He⁺ in a spherical cavity with a screening cloud: Temple and Lehmann bounds

In atomic units, H = −½∇² − 2/r + 0.3 − 0.004r² acts in the 3D continuum region r < 5, with ψ = 0 at r = 5. The terms after the first two are the potential of a uniform cloud of charge −1 that fills the ball. Enclose E, the lowest level with ℓ = 2. Levels are counted within that sector.

Bounds, including intermediate ones, are rounded outwards (lower ones down, upper ones up). Gaps and percentages come from the printed numbers.

If E < ρ ≤ E₂, the second level, then (H − E)(H − ρ) ≥ 0. That gives Temple's E ≥ ⟨H⟩ − variance/(ρ − ⟨H⟩) whenever ⟨H⟩ < ρ. The terms 0.3 − 0.004r² are at least 0.2. Removing the wall at r = 5 lowers every level, to the Coulomb level n = 2 + 2 = 4, so E₂ ≥ −2²/(2·4²) + 0.2 = 0.07500. A share 0.37 of the kinetic energy holds −2/r above its level n = 3, −(2/9)/0.37. The other 0.63 sees the empty cavity, whose second level exceeds 1.654, so E₂ ≥ 0.63·1.654 − (2/9)/0.37 + 0.2 ≥ 0.6414. The tangent 2/r ≤ 2/r² + 1/2 turns the empty cavity's Bessel order 5/2 into 3/2. That function's second positive zero exceeds 7.725, so E₂ ≥ 7.725²/50 − 1/2 + 0.2 ≥ 0.8935. Rounding down, take ρ = 0.89.

Put r = 5x and write the radial function as r² f(x). On 0 < x < 1,
  Hf = [−x f″ − 6f′ − (20 − 15x + 5x³)f]/(50x).
The measure is x⁶ dx, and f needs f(1) = 0. The first three basis functions are
  f₁ = 1 − x,  Hf₁ = −(7/25)/x + 7/10 − (3/10)x − (1/10)x² + (1/10)x³
  f₂ = x − x²,  Hf₂ = −(3/25)/x − 3/25 + (7/10)x − (3/10)x² − (1/10)x³ + (1/10)x⁴
  f₃ = x² − x³,  Hf₃ = −7/25 + (2/25)x + (7/10)x² − (3/10)x³ − (1/10)x⁴ + (1/10)x⁵
i, j | ⟨fᵢ, fⱼ⟩ | ⟨fᵢ, Hfⱼ⟩ | ⟨Hfᵢ, Hfⱼ⟩
1, 1 | 1/252 | 29/19800 | 104633/64350000
1, 2 | 1/360 | 49/39600 | 1665113/900900000
2, 2 | 1/495 | 1013/900900 | 245449/112612500
1, 3 | 1/495 | 269/257400 | 89363/45045000
2, 3 | 1/660 | 3001/3003000 | 865261/360360000
3, 3 | 1/858 | 4157/4504500 | 8281027/3063060000

Alone, f₁ has ⟨H⟩ = 203/550 ≈ 0.369 and variance 0.2735. Subtracting 0.2735/0.521 ≈ 0.525 gives E ≥ −0.156.
The 2×2 secular equation 60060ε² − 109204ε + 23135 = 0 has roots 0.24482 and 1.5735 (rounded up), so E ≤ 0.24482. Lehmann's vector, which maximizes the Temple bound, is near
  f = 4f₁ − 3f₂ = 4 − 7x + 3x²,
  Hf = −(19/25)/x + 79/25 − (33/10)x + ½x² + (7/10)x³ − (3/10)x⁴,
with ⟨H⟩ = 695/2704 ≈ 0.2570 and variance 0.01880. Subtracting 0.01880/0.633 ≈ 0.0297 gives E ≥ 0.2273.
The 3×3 secular equation ε³ − 4.97297ε² + 5.08223ε − 0.933351 ≈ 0 has roots 0.23524, 1.0868 and 3.6510 (rounded up), so E ≤ 0.23524. Lehmann's vector is near
  f = 8f₁ − 11f₂ + 4f₃ = 8 − 19x + 15x² − 4x³,
  Hf = −(23/25)/x + 29/5 − (489/50)x + (53/10)x² + (7/10)x³ − (3/2)x⁴ + (2/5)x⁵,
with ⟨H⟩ = 5157/21740 ≈ 0.237213 and variance 0.002731. Subtracting 0.002731/0.6528 ≈ 0.004184 gives E ≥ 0.23302.

More polynomials close the gap, which is given relative to Δ = E₂ − E ≈ 0.838:
functions | Ritz upper | Temple with Ritz's vector | Lehmann lower | gap/Δ | seconds
1 | 0.37 | −0.16 | −0.16 | 0.63 | 0.002
2 | 0.245 | 0.187 | 0.228 | 0.020 | 0.002
3 | 0.2353 | 0.2294 | 0.2331 | 0.0026 | 0.003
4 | 0.23476 | 0.23444 | 0.23461 | 1.8e-4 | 0.004
6 | 0.234738929 | 0.234738860 | 0.234738900 | 3.5e-8 | 0.007

The lower bound that each floor gives, with three functions (the last is min Hψ/ψ for a polynomial with one node):
floor | ρ | Lehmann
free atom | 0.075 | no bound
shared kinetic energy | 0.6414 | 0.23144
inverse-square tangent | 0.8935 | 0.23320
local energy | 1.072 | 0.23439
At ρ = 0.89, raising the lower bound from 0.2331 to 0.234738900 closes 74% of the 3-function gap.

Local-energy bounds on the same level with ∂ψ/∂r = −σψ at r = 5:
σ | lower | upper
0 | −0.05656 | −0.05655
0.2 | 0.00319 | 0.00320
2 | 0.16763 | 0.16764
∞ (ψ = 0) | 0.23473 | 0.23474
The level crosses zero between σ = 0 and 0.2.